Casimir inequalities for a spin-(½, ½, 1, 1) Heisenberg branched chain with four sites and two pendant spins per cell

Each cell n ∈ ℤ has spins aₙ, bₙ, cₙ and dₙ of lengths ½, ½, 1 and 1 (ħ = 1), and

H = Σₙ [aₙ·bₙ + aₙ·aₙ₊₁ + bₙ·cₙ + bₙ·dₙ].

Bound the ground-state energy per cell, e, in exact rationals by adding angular momenta.

Bounds and percentage ranges are rounded outwards (lower ends down, upper ends up), but a fraction's decimal after ≈ is rounded to the nearest. The gap and percentages come from the printed bounds.

Averaged over n, let x = ⟨aₙ·bₙ⟩, y = ⟨aₙ·aₙ₊₁⟩ and z = ⟨bₙ·cₙ + bₙ·dₙ⟩/2, so that e = x + y + 2z. A block here is two groups of spins, with one coupling inside each and one between them. The pairs in a group of total length A add up to [A(A + 1) − Σs(s + 1)]/2, and groups of lengths A ≥ B have a scalar product in [−B(A + 1), AB]. A block's lowest level, averaged over its images under the lattice's symmetries, is a linear inequality on the means, and a linear program combines these.

Single bonds give x ≥ −3/4, y ≥ −3/4 and z ≥ −1, so e ≥ −3/4 − 3/4 − 2 = −7/2 = −3.5.

Blocks of three spins:
- b₁·(a₁ + c₁) ≥ −½×(3/2 + 1), so x + z ≥ −5/4 (the last optimum had −7/4).
- a₂·(a₁ + a₃) ≥ −½×(1 + 1), so y ≥ −1/2 (was −3/4).
- b₁·(c₁ + d₁) ≥ −½×(2 + 1), so z ≥ −3/4 (was −1).
Then e = (x + z) + y + z ≥ −5/4 − 1/2 − 3/4 = −5/2 = −2.5. An optimal point is x = −1/2, y = −1/2, z = −3/4.

Blocks of four spins:
- b₁·(a₁ + c₁ + d₁) ≥ −½×(5/2 + 1), so x + 2z ≥ −7/4 (was −2).
Then e = (x + 2z) + y ≥ −7/4 − 1/2 = −9/4 = −2.25. An optimal point is x = −1/4, y = −1/2, z = −3/4. Such blocks of five or six gain nothing in x, y and z alone.

All two-group blocks of up to six among nine consecutive spins (ordered a₁, b₁, c₁, d₁, a₂, …), with 18 unknowns, stay at −9/4.

From above, take products of blocks in which two groups at full length are coupled to their least total spin. The projection theorem gives the moments, and a bond between blocks has their product. Periods of 1 and 2 cells were searched.
- Single spins, repeated every two cells: point a₁, c₁, d₁, b₂ up and b₁, a₂, c₂, d₂ down. Then x = −1/4, y = −1/4 and z = −1/2, so e ≤ −3/2 = −1.5.
- Pairs, repeated every two cells: couple a₁ with a₂ to a singlet, so that ⟨a₁·a₂⟩ = −3/4; couple c₁ with b₁ to total spin ½, pointing up, so that ⟨b₁·c₁⟩ = −1, ⟨cᶻ₁⟩ = 2/3 and ⟨bᶻ₁⟩ = −1/6; likewise c₂ with b₂, pointing up; point d₁, d₂ up. Then x = 0, y = (−3/4 + 0)/2 = −3/8 and z = (−2×1 − 2×1/6)/4 = −7/12, so e ≤ −37/24 ≈ −1.5417.
- Up to five spins, repeated every two cells: couple a₁ + c₁ + d₁ (spin 5/2) with b₁ to total spin 2, pointing up, so that, for example, ⟨a₁·b₁⟩ = −7/20, ⟨b₁·c₁⟩ = −7/10, ⟨aᶻ₁⟩ = 7/15, ⟨cᶻ₁⟩ = 14/15 and ⟨bᶻ₁⟩ = −1/3; likewise a₂ + c₂ + d₂ with b₂, pointing down. Then x = −7/20, y = −49/225 and z = −7/10, so e ≤ −1771/900 ≈ −1.9678.

Numerically, locally translation-invariant density matrices on 9 spins certify e ≥ −2.139 (1 s for the best cluster tried), and a matrix-product state of bond dimension 32 certifies e ≤ −2.102 (2 s). The gap between the rational bounds −9/4 and −1771/900 is 0.282, about 13% of |e| ≈ 2.102. By the numerical bounds, the rational lower bound's own error is 39 to 53% of that gap.

The matrix-product state has x = −0.255, y = −0.397 and z = −0.725 (uncertified). Its excess over −9/4 is the sum of each inequality's slack times its multiplier:

inequality | slack | multiplier | product
x + 2z ≥ −7/4 | 0.045 | 1 | 0.045
y ≥ −1/2 | 0.103 | 1 | 0.103

These products, from the rounded means, add up to 0.148.

With coupling J on the z bonds, e = x + y + 2Jz. Other blocks then matter too:
- a₁·(b₁ + a₂) ≥ −½×(1 + 1), so x + y ≥ −1.
- a₂·(a₁ + b₂ + a₃) ≥ −½×(3/2 + 1), so x + 2y ≥ −5/4.

J | optimal x, y, z | e ≥
0 to 1/2 | −3/4, −1/4, −1/2 | −1 − J
1/2 to 4 | −1/4, −1/2, −3/4 | −3/4 − (3/2)J